Model of an ion on its second red and first blue sidebands: bounds on ⟨a†a⟩

A doublet (σz = ±1, σ₊ = σ₋† = |↑⟩⟨↓|) couples to an untruncated oscillator a. In units of a's quantum,
H = a†a + 2.5σz + 0.25(a²σ₊ + a†²σ₋) + 0.8(a†σ₊ + aσ₋).
Enclose ⟨a†a⟩ in the lowest of the states that H connects to |1,↓⟩ (one quantum).

Bounds are rounded outwards (lower ones down, upper ones up), and pivots are rounded down. Widths come from the printed numbers.

a²σ₊ annihilates |1,↓⟩, and a†σ₊ and a†²σ₋ alternately generate |1,↓⟩, |2,↑⟩, |4,↓⟩, |5,↑⟩, |7,↓⟩, …. In this chain d(n) = ⟨n|H|n⟩ and β(n) = ⟨n−1|H|n⟩², counting sites from 0.
|3j+1,↓⟩: d(2j) = (3j+1) − 2.5 = 3j − 1.5, β(2j) = 0.0625(3j+1)(3j).
|3j+2,↑⟩: d(2j+1) = (3j+2) + 2.5 = 3j + 4.5, β(2j+1) = 0.64(3j+2).
Thus d = −1.5, 4.5, 1.5, 7.5, 4.5, 10.5, 7.5, 13.5, … and β = 0, 1.28, 0.75, 3.2, 2.625, 5.12, 5.625, 7.04, ….

The lowest state is a trial state for H + εa†a, whose lowest level therefore obeys E(ε) ≤ E(0) + ε⟨a†a⟩. So E(0) is needed from above, and E(±ε) from below. The state ψ = (100, −19, 6, −1) has Σψ² = 10398 and Σdψ² = −15000 + 1624.5 + 54 + 7.5 = −13314, and the links subtract 2(1900√1.28 + 114√0.75 + 6√3.2) ≥ 4518.1, so ⟨H⟩ ≤ (−13314 − 4518.1)/10398 ≤ −1.7149. Its own value of a†a, (10000 + 722 + 144 + 5)/10398 ≈ 1.05, is no bound.

For ε = 0.05, d(2j) = 3.15j − 1.45 and d(2j+1) = 3.15j + 4.6. For any weight q > 0, a link can lower the energy by at most qψ(n)² + (β/q)ψ(n−1)², by a completed square. So H ≥ diag R, with R(n) = d(n) − q(n) − β(n+1)/q(n+1) and q(0) = 0. The weights q(2j) = 0.5(3j+1) and q(2j+1) = 0.64(3j+2) give, for n ≥ 1,
R(2j) = 3.15j − 1.45 − 0.5(3j+1) − 1 = 1.65j − 2.95,
R(2j+1) = 3.15j + 4.6 − 0.64(3j+2) − 0.125(3j+3) = 0.855j + 2.945.
Beyond site 3, R(n) ≥ R(4) = 0.35 ≥ x = −1.663, so there the pivots of H − x, eliminated inwards by p(n) = d(n) − x − β(n+1)/p(n+1), are at least q(n). From q(4) = 3.5, rounding down:
p(3): 9.413 − 2.625/3.5 → 8.663
p(2): 3.363 − 3.2/8.663 → 2.9936
p(1): 6.263 − 0.75/2.9936 → 6.0124
p(0): 0.213 − 1.28/6.0124 → 0.0001
All are positive, so E(0.05) ≥ −1.663.

For ε = −0.05, d(2j) = 2.85j − 1.55 and d(2j+1) = 2.85j + 4.4. The same q gives R(2j) = 1.35j − 3.05 and R(2j+1) = 0.555j + 2.745. Beyond site 3, R(n) ≥ R(4) = −0.35 ≥ x = −1.7676, and from q(4) = 3.5:
p(3): 9.0176 − 2.625/3.5 → 8.2676
p(2): 3.0676 − 3.2/8.2676 → 2.6805
p(1): 6.1676 − 0.75/2.6805 → 5.8878
p(0): 0.2176 − 1.28/5.8878 → 0.0002
So E(−0.05) ≥ −1.7676.

Hence ⟨a†a⟩ ≥ (−1.663 + 1.7149)/0.05 = 1.038 and ⟨a†a⟩ ≤ (−1.7149 + 1.7676)/0.05 = 1.054. With more digits in the energies, and ⟨a†a⟩ ≈ 1.04 as the scale:
last site kept | ε | lower | upper | width/⟨a†a⟩
1 | ±0.1 | 0.90 | 1.94 | 1.0
1 | ±0.01 | −0.25 | 2.32 | 2.5
1 | ±0.001 | −11.8 | 13.9 | 25
3 | ±0.1 | 1.0421 | 1.0484 | 0.0061
3 | ±0.01 | 1.035 | 1.056 | 0.020
3 | ±0.001 | 0.94 | 1.15 | 0.20
8 | ±0.1 | 1.0431 | 1.0473 | 0.0040
8 | ±0.01 | 1.04478 | 1.04520 | 4.0e-4
8 | ±0.001 | 1.044966 | 1.045008 | 4.0e-5

The curvature −E″(0) ≈ 0.041 adds about 0.041|ε| to the width at small ε, while errors in the energies are divided by |ε|. From the row with last site 8 and ε = ±0.001, 1.044966 ≤ ⟨a†a⟩ ≤ 1.045008.